Density-matrix conditions for the anion of 4-aminobenzaldehyde in the Hubbard model

The neutral parent is C₇H₇NO, with the SMILES Nc1ccc(C=O)cc1. Its nine heavy atoms, numbered in that order, have one π orbital each, and the nine bonds are 1–2–…–7, 8–9, 2–9 and 5–8. The Hamiltonian is H = −t Σ hᵢⱼ + Σ εᵢnᵢ + U Σ nᵢ↑nᵢ↓, where hᵢⱼ = Σσ (c†ᵢσ cⱼσ + h.c.) hops along a bond. Here t = 1 and U = 4, so energies are in units of t. The site energy εᵢ is −3.5 on nitrogen 1, −1 on oxygen 7, and 0 elsewhere.

We bound E₀, the lowest energy of this finite lattice model with 11 π electrons and any spin, by minimizing ⟨H⟩ under conditions that every two-electron density matrix obeys. The dual solutions are verified in interval arithmetic.

Bounds are rounded outwards (lower ones down, upper ones up). Gaps, gains and their percentages come from the printed numbers.

The Hückel levels are −3.809, −2.149, −1.603, −1, −0.904, 0.421, 1, 1.402 and 2.143, so 11 free electrons leave an open shell, with one in the orbital at 0.421. The best determinant found gives E₀ ≤ −5.225 and a Lanczos vector of spin 1/2 over 10,584 determinants gives E₀ ≤ −6.184, a correlation energy of 0.959.

Averaged over spin rotations and the symmetry (3↔9, 4↔8), the one- and two-electron density matrices have 990 distinct entries, which fix ⟨H⟩ and are tied by ⟨Σnᵢ⟩ = 11 and ⟨c†c(Σnᵢ − 11)⟩ = 0. Condition D asks for ⟨A†A⟩ ≥ 0 for every combination A of products cc, which gives blocks of 45 singlet and 36 triplet pairs. Alone, it lets all 55 electron pairs take the ground state of two electrons with the one-body terms divided by 10. That energy is at least −0.5973 for a singlet and −0.5959 for a triplet, so E₀ ≥ 55×(−0.5973) = −32.8515. This puts 6.72 electrons in one orbital.

Q does the same for c†c†, and G for c†c less a constant, with 81 charge and 81 spin operators. T1 and T2 ask for ⟨A†A + AA†⟩ ≥ 0 with A made of ccc or of c†cc, in which three-electron terms cancel. Here their terms lie on at most two atoms or on one of the 11 connected triples. Symmetry splits the blocks further.

conditions | largest block | seconds | E₀ ≥ | gap/correlation energy
DQ | 31 | 1.5 | −7.981 | 187%
DG | 53 | 3.1 | −7.206 | 107%
DQG | 53 | 3.7 | −6.594 | 43%
DQG + T1 | 58 | 4.3 | −6.502 | 33%
DQG + T2 terms within a bond | 53 | 3.6 | −6.588 | 42%
DQG + T2 terms on any two atoms | 145 | 6.1 | −6.476 | 30%
DQG + T1 + T2 | 181 | 11 | −6.362 | 19%
DQG at Sᶻ = ½, without the spin average | 105 | 43 | −6.508 | 34%

The optima found violate the missing conditions by these lowest eigenvalues, for A with a unit vector of coefficients over distinct products of spin orbitals.

optimum | Q (singlet, triplet) | G (charge, spin) | T1 (spin ½, 3/2) | T2 (spin ½, 3/2)
D | −4.5, −4.5 | −24, −30 | −4.3, −2.3 | −23, −23
DQ | imposed | −0.34, −0.35 | −0.089, −0.050 | −0.38, −0.35
DG | −0.14, −0.069 | imposed | −0.099, ≥ 0 | −0.14, −0.036
DQG | imposed | imposed | −0.024, ≥ 0 | −0.038, −0.020
DQG + T1 | imposed | imposed | imposed | −0.025, −0.022

A most violated T2 operator at the DQG optimum has 6%, 66% and 28% of its weight on one, two and three atoms. Of the 0.232 that T1 and T2 gain together, T1 alone brings 40% and T2 within bonds 3%. Taking one block out of DQG lowers its unrounded bound by 0.464 for Q's singlets, 0.287 for G's spin block, 0.126 for D's singlets, 0.093 for G's charge block and 0.028 for Q's triplets, and by under 0.001 for D's triplets. Some of the uncertified optimal moments compare with the symmetry-averaged trial state's as follows.

moment | DQ | DQG | all five | trial state
⟨n₁⟩ | 1.942 | 1.943 | 1.932 | 1.931
⟨n₂⟩ | 1.098 | 1.093 | 1.073 | 1.067
⟨n₃⟩ | 1.098 | 1.089 | 1.078 | 1.059
⟨n₄⟩ | 1.098 | 1.095 | 1.085 | 1.076
⟨n₅⟩ | 1.120 | 1.126 | 1.133 | 1.133
⟨n₁↑n₁↓⟩ | 0.942 | 0.943 | 0.932 | 0.932
⟨n₂↑n₂↓⟩ | 0.134 | 0.166 | 0.164 | 0.165
⟨n₃↑n₃↓⟩ | 0.136 | 0.156 | 0.159 | 0.152
⟨n₄↑n₄↓⟩ | 0.131 | 0.155 | 0.159 | 0.161
⟨n₅↑n₅↓⟩ | 0.151 | 0.198 | 0.223 | 0.231
⟨h₁₂⟩ | 0.442 | 0.446 | 0.489 | 0.493
⟨h₂₃⟩ | 1.019 | 0.976 | 0.982 | 0.976
⟨h₃₄⟩ | 1.211 | 1.075 | 1.096 | 1.141
⟨h₄₅⟩ | 0.867 | 0.863 | 0.887 | 0.860
⟨h₅₆⟩ | 0.958 | 0.972 | 1.002 | 1.017
⟨S₁·S₂⟩ | −0.026 | −0.011 | −0.016 | −0.018
⟨S₂·S₃⟩ | −0.456 | −0.280 | −0.266 | −0.256
⟨S₃·S₄⟩ | −0.622 | −0.335 | −0.331 | −0.350
⟨S₄·S₅⟩ | −0.326 | −0.190 | −0.181 | −0.162
natural occupation 5 | 1.877 | 1.776 | 1.780 | 1.767
natural occupation 6 | 0.997 | 0.976 | 0.969 | 1.019
natural occupation 7 | 0.241 | 0.372 | 0.360 | 0.255

As the electron number N varies, the first three rungs give these lower bounds.

N | best determinant | trial spin | E₀ ≤ | DQ | DG | DQG | last gap/correlation energy
8 | −9.930 | 0 | −11.123 | −13.052 | −11.781 | −11.505 | 32%
9 | −9.271 | 1/2 | −10.355 | −12.444 | −11.069 | −10.758 | 37%
10 | −8.044 | 0 | −9.108 | −11.166 | −9.577 | −9.393 | 27%
11 | −5.225 | 1/2 | −6.184 | −7.981 | −7.206 | −6.594 | 43%
12 | −1.793 | 0 | −2.860 | −4.239 | −4.150 | −3.216 | 33%